Bounds on the pair-binding energy of a 10-site piece of the triangular lattice in the attractive Hubbard model

The sites, with one orbital each, lie on a triangular grid:

       1
 2   3   4   5       6
   7       8   9  10

The 13 nearest-neighbour bonds are 2–3–4–5, 8–9–10, 1–3, 1–4, 2–7, 3–7, 4–8, 5–8, 5–9 and 6–10. The Hamiltonian is H = −t Σ hᵢⱼ + U Σ nᵢ↑nᵢ↓, where hᵢⱼ = Σσ (c†ᵢσ cⱼσ + h.c.) hops along a bond. Here t = 1 and U = −1, so energies are in units of t.

E(N) is the lowest energy of this finite lattice model with N electrons and any spin. We bound Δ = E(10) + E(8) − 2E(9).

Bounds are rounded outwards (lower ones down, upper ones up). Differences and percentages come from the printed numbers.

The one-electron levels are −3.0038, −2.1896, −1.2489, −0.7100, 0.3583, 1 (twice), 1.2338, 1.5240 and 2.0362, so nine free electrons leave an open shell, with one in the orbital at 0.3583. Site by site, the frontier orbital is (0.38, −0.08, 0.11, −0.25, −0.20, −0.60, −0.08, −0.20, 0.52, 0.22) at 0.3583.

energy | N = 8 | N = 9 | N = 10 | second difference
free electrons | −14.3046 | −13.9463 | −13.5880 | 0.0000
least interaction energy | −4 | −4 | −5 | −1
best determinant found (upper bounds) | −15.935 | −15.992 | −16.277 | −0.228
Lanczos vector (upper bounds) | −16.086 | −16.126 | −16.422 | −0.256

The Lanczos vectors have spins 0, 1/2 and 0. To prove Δ < 0, a lower bound on E(9) must exceed the mean of its neighbours' upper bounds, −16.254. For each N we minimize ⟨H⟩ over moments for which ⟨A†B⟩ is a positive semidefinite matrix and ⟨A†(Σnᵢ − N)⟩ = 0, averaging over the four permutations of the sites that preserve H, and verify the dual solution in interval arithmetic. For N = 9 every multiplet has a member with total Sᶻ = ½, so that is fixed too. Rung 0 draws A and B from 1, cᵢσ, nᵢ, nᵢ↑nᵢ↓, cᵢ↑cᵢ↓ and the spins Sᵢ, and each later rung adds a family, all together with adjoints, spin-rotated images and i ↔ j.

rung | added | most moments | seconds | E(8) ≥ | E(9) ≥ | E(10) ≥ | Δ ≥ | Δ ≤
0 | – | 408 | 0.3 | −18.305 | −17.947 | −18.588 | −4.641 | 3.386
1 | nᵢ↓cᵢ↑ on the 10 sites | 584 | 0.4 | −16.162 | −16.253 | −16.571 | −0.481 | −0.002
2 | c†ⱼ↓cᵢ↑cᵢ↓ on the 13 bonds | 1321 | 2.1 | −16.148 | −16.201 | −16.530 | −0.426 | −0.106
3 | nᵢcⱼ↑ on the 13 bonds | 2438 | 8.5 | −16.109 | −16.153 | −16.446 | −0.303 | −0.202
4 | c†ₖ↓cᵢ↑cᵢ↓ on the 12 pairs i, k two bonds apart | 3699 | 26 | −16.102 | −16.146 | −16.441 | −0.291 | −0.216

Rung 1 is the first to prove Δ < 0, so no chemical potential makes N = 9 the ground state. Moving one electron between two separate copies that hold 9 each lowers their total energy by 0.216 to 0.291. The last brackets on the three energies are 0.016, 0.020 and 0.019 wide, which makes that on Δ 0.075 wide, or 29% of the trial states' |Δ|.

Rung 3 gives these bounds when it is told less about the sector. With only the mean number fixed, it admits an equal mixture of 8 and 10 electrons, so no list of operators could prove Δ < 0.

rung 3 with | E(8) ≥ | E(9) ≥ | E(10) ≥ | Δ ≥ | Δ ≤
no condition on Sᶻ | −16.109 | −16.322 | −16.446 | −0.303 | 0.136
only ⟨Σnᵢ⟩ = N | −16.109 | −16.322 | −16.446 | −0.303 | 0.136

These are some of the last rung's uncertified moments, with the symmetry-averaged trial states' in brackets.

moment | N = 8 | N = 9 | N = 10
⟨n₁⟩ | 0.907 (0.910) | 1.041 (1.045) | 1.218 (1.219)
⟨n₂⟩ | 0.804 (0.806) | 0.807 (0.808) | 0.814 (0.813)
⟨n₃⟩ | 0.764 (0.763) | 0.772 (0.770) | 0.774 (0.772)
⟨n₄⟩ | 0.817 (0.815) | 0.888 (0.883) | 0.925 (0.915)
⟨n₅⟩ | 0.654 (0.655) | 0.676 (0.676) | 0.728 (0.729)
⟨n₆⟩ | 0.801 (0.798) | 1.257 (1.262) | 1.629 (1.639)
⟨n₉⟩ | 0.728 (0.722) | 1.031 (1.029) | 1.262 (1.266)
Σ⟨nᵢ↑nᵢ↓⟩ | 1.967 (1.940) | 2.368 (2.330) | 3.036 (3.001)

Around other electron numbers, rung 3 gives:

N | E(N) ≥ | E(N) ≤ | Δ ≥ | trial Δ | Δ ≤
5 | −12.342 | −12.327 | – | – | –
6 | −13.975 | −13.947 | 0.605 | 0.643 | 0.699
7 | −14.947 | −14.924 | −0.236 | −0.185 | −0.139
8 | −16.109 | −16.086 | 1.072 | 1.122 | 1.168
9 | −16.153 | −16.126 | −0.303 | −0.256 | −0.202
10 | −16.446 | −16.422 | 0.827 | 0.901 | 0.949
11 | −15.864 | −15.817 | −0.568 | −0.516 | −0.422
12 | −15.756 | −15.728 | 0.441 | 0.545 | 0.601
13 | −15.151 | −15.094 | – | – | –